Weighted clusters for the transverse-field Ising ferromagnet on a modulated square lattice, J = (−0.8, −1), h = 2.5

Spins 1/2 with Pauli matrices X, Y, Z sit on an infinite square lattice with a periodic pattern of couplings. Its 2D cell has four sites (A1, A2, B, C), and B(−1,0) is B shifted by (−1,0) cells. Each cell's eight bonds form two symmetry classes:
class 1, J₁ = −0.8: A1–B, A1–B(−1,0), A2–B, A2–B(−1,0) (making one-dimensional strands)
class 2, J₂ = −1: A1–C(0,−1), A1–C(−1,−1), A2–C, A2–C(−1,0) (making one-dimensional strands)
H = Σ J ZᵢZⱼ − h Σ Xᵢ counts each bond once, with h = 2.5. Bound the ground-state energy per site, e.

Bounds are rounded outwards (lower ones down, upper ones up). Unless stated otherwise, gaps and percentages come from the printed numbers.

Let z₁, z₂ be the means of ⟨ZZ⟩ over each class and x(A), x(B), x(C) those of ⟨X⟩ over each letter's sites. Then e = −0.8 z₁ − z₂ − 1.25 x(A) − 0.625 x(B) − 0.625 x(C). A site's X term anticommutes with its half of its bonds, of norm 1.8 at an A site, 1.6 at a B site and 2 at a C site. Their squares add, so e ≥ −(1/2)√(2.5² + 1.8²) − (1/4)√(2.5² + 1.6²) − (1/4)√(2.5² + 2²) ≥ −3.0828.

Any state bounds e from above. These repeat a unit along the given cell vectors, perhaps with commuting or disjoint gates on top, so that interval arithmetic can evaluate them on the infinite lattice.
optimized unit | repeated by | e ≤
four unentangled spins | (1,0) (0,1) | −2.6708
four spins with 8 commuting gates exp(−iθSᶻSᶻ), one a bond, in local axes | (1,0) (0,1) | −2.7064
one 16-site cluster | (2,1) (2,−1) | −2.6991
one 16-site cluster joined by three 4-site gates | (2,1) (2,−1) | −2.7116

For Anderson's cluster bound, spread one cell's total couplings, −3.2 for z₁, −4 for z₂, −5 for x(A), −2.5 for x(B) and −2.5 for x(C), over the matching terms in a cluster, to make an operator W. Averaged over its symmetry copies, ⟨W⟩ = 4e in the ground state, so e ≥ λ/4 for its lowest eigenvalue λ. The weights can be tuned, and other terms added with weights that cancel over equivalent places, since neither changes that average. These are five of 46 clusters tried with tuned weights, each the best trade-off of bound and simplicity in its size range, except V, picked as a weaker contrast:
I, A1 with its four neighbours: A1, B, B(−1,0), C(0,−1), C(−1,−1)
II, A1 with its four neighbours and two further sites: A1, B, B(−1,0), C(0,−1), C(−1,−1), A1(1,0), A1(−1,0)
III, A1 with its four neighbours and four further sites: A1, B, B(−1,0), A2, C(0,−1), C(−1,−1), A2(0,−1), A1(1,0), A1(−1,0)
IV, A1 with its four neighbours and six further sites: A1, B, B(−1,0), A2, C(0,−1), C(−1,−1), A2(0,−1), A1(1,0), A1(−1,0), A2(1,−1), A2(−1,−1)
V, C with its four neighbours and six further sites: C, A2, A1(0,1), A2(1,0), A1(1,1), B, B(0,1), B(1,0), B(−1,0), B(1,1), B(−1,1)

The table has certified lower bounds on e, with the number of free weights in brackets. The gap is from a row's best bound to the best trial state's energy, relative to that energy's magnitude, 2.7116.
cluster | sites | bonds by class | equal weights | tuned weights | added pair terms | added three-site terms | gap | seconds
I | 5 | 2+2 | −2.8253 | none free | none free | none free | 4.2% | <0.1
II | 7 | 4+4 | −2.8334 | −2.7866 (3) | −2.7865 (7) | −2.7865 (18) | 2.8% | 0.3
III | 9 | 6+6 | −2.8006 | −2.7641 (7) | −2.7625 (15) | −2.7624 (44) | 1.9% | 1
IV | 11 | 6+8 | −2.7990 | −2.7512 (9) | −2.7442 (37) | not run | 1.2% | 3
V | 11 | 8+4 | −2.7799 | −2.7699 (2) | −2.7681 (10) | −2.7680 (42) | 2.1% | 2
On IV, tuned weights close 55% of the gap from −2.7990 and added pair terms 8.0%. The 9 sites of III beat the 11 of V by 0.0056.

Number the sites of IV from 1 to 11. Each row's terms share its weight evenly.
for | terms | equal weight | mean in a ground state of that W | tuned weight
z₁ | 1–2, 1–3 | −16/15 | 0.478 | −2.1
z₁ | 2–4, 3–4 | −16/15 | 0.421 | −0.5
z₁ | 2–8, 3–9 | −16/15 | 0.419 | −0.6
z₂ | 1–5, 1–6 | −1 | 0.481 | −2.3
z₂ | 5–7, 6–7 | −1 | 0.417 | −0.6
z₂ | 5–8, 6–9 | −1 | 0.419 | −0.6
z₂ | 5–10, 6–11 | −1 | 0.331 | −0.5
x(A) | 1 | −5/7 | 0.668 | −3.5
x(A) | 4 | −5/7 | 0.825 | −0.3
x(A) | 7 | −5/7 | 0.831 | −0.4
x(A) | 8, 9 | −10/7 | 0.828 | −0.6
x(A) | 10, 11 | −10/7 | 0.931 | −0.2
x(B) | 2, 3 | −2.5 | 0.805 | −2.5
x(C) | 5, 6 | −2.5 | 0.782 | −2.5
Equal weights let x(A) be 0.668 on site 1 but 0.931 on the equivalent site 10. Tuning gives these two terms the weights −3.5 and −0.10, and both means become 0.814 in a mixture of the tuned W's lowest states. With these rounded weights, interval Cholesky factorization proves W ≥ −11.0070, so e ≥ −2.7518. The table's −2.7512 comes from a separate certificate, with the weights tuned to seven decimals.

That optimum still tells apart operators that the lattice makes equivalent. Added terms equalize the sets (a), (b) and (c) in turn, each the best of up to four tried, using three of the 28 further free weights.
set | added terms | mean just before its turn | weight
(a) | Z₁Z₇ | 0.317 | −0.15
(a) | Z₈Z₁₀, Z₉Z₁₁ | 0.388 | 0.15
(b) | Z₁Z₁₀, Z₁Z₁₁ | 0.302 | −0.2
(b) | Z₇Z₈, Z₇Z₉ | 0.364 | 0.2
(c) | Z₁Z₈, Z₁Z₉ | 0.320 | −0.17
(c) | Z₇Z₁₀, Z₇Z₁₁ | 0.398 | 0.17
The 14 earlier weights are now −2.22, −0.53, −0.45, −2.44, −0.45, −0.56, −0.55, −4.19, −0.29, 0, −0.38, −0.14, −2.5, −2.5. With this rounding, W ≥ −10.9842, so e ≥ −2.7461, a gain of 0.0057. With unrounded weights, the three steps bring 27%, 27% and 46% of the gain. The table's −2.7442 comes from a separate certificate, with all 37 free weights tuned to seven decimals.

The best lower bound is the table's entry for IV with added pair terms, whose certificate isn't printed. So −2.7442 ≤ e ≤ −2.7116, which is 0.0408 to 0.0734 below the unentangled state's −2.6708. Quantum Monte Carlo on 880 sites at temperature 1/10 gives an uncertified −2.7141 ± 0.0007, 92% of the way from the lower bound to the upper.
uncertified mean | optimum of cluster IV | best trial state | difference × coefficient in e
z₁ | 0.3760 | 0.4132 | −0.0298
z₂ | 0.4165 | 0.4637 | −0.0472
x(A) | 0.8120 | 0.7663 | 0.0571
x(B) | 0.8389 | 0.7982 | 0.0254
x(C) | 0.7799 | 0.7369 | 0.0269
The last column adds up to 0.0324, which differs from cluster IV's gap of 0.0326 owing to rounding.

Retuning cluster IV, without added terms, at other values of h gives these bounds, beside some of its uncertified means:
h | e ≥ | x(A) | x(B) | x(C)
1 | −1.9410 | 0.28 | 0.32 | 0.26
1.5 | −2.1213 | 0.44 | 0.48 | 0.40
2 | −2.3869 | 0.63 | 0.67 | 0.59
3 | −3.1843 | 0.90 | 0.92 | 0.89
3.5 | −3.6473 | 0.94 | 0.95 | 0.93
4.5 | −4.6071 | 0.97 | 0.98 | 0.97
Used as a trial state at another h, the original ground state has energy e + (−0.5 x(A) − 0.25 x(B) − 0.25 x(C))(h − 2.5), which can't be below that row's bound. Since e ≤ −2.7116, h = 3.5 gives 0.5 x(A) + 0.25 x(B) + 0.25 x(C) ≤ (−3.6473 + 2.7116)/(−1) ≤ 0.936 and h = 2 gives 0.5 x(A) + 0.25 x(B) + 0.25 x(C) ≥ (−2.3869 + 2.7116)/0.5 ≥ 0.649.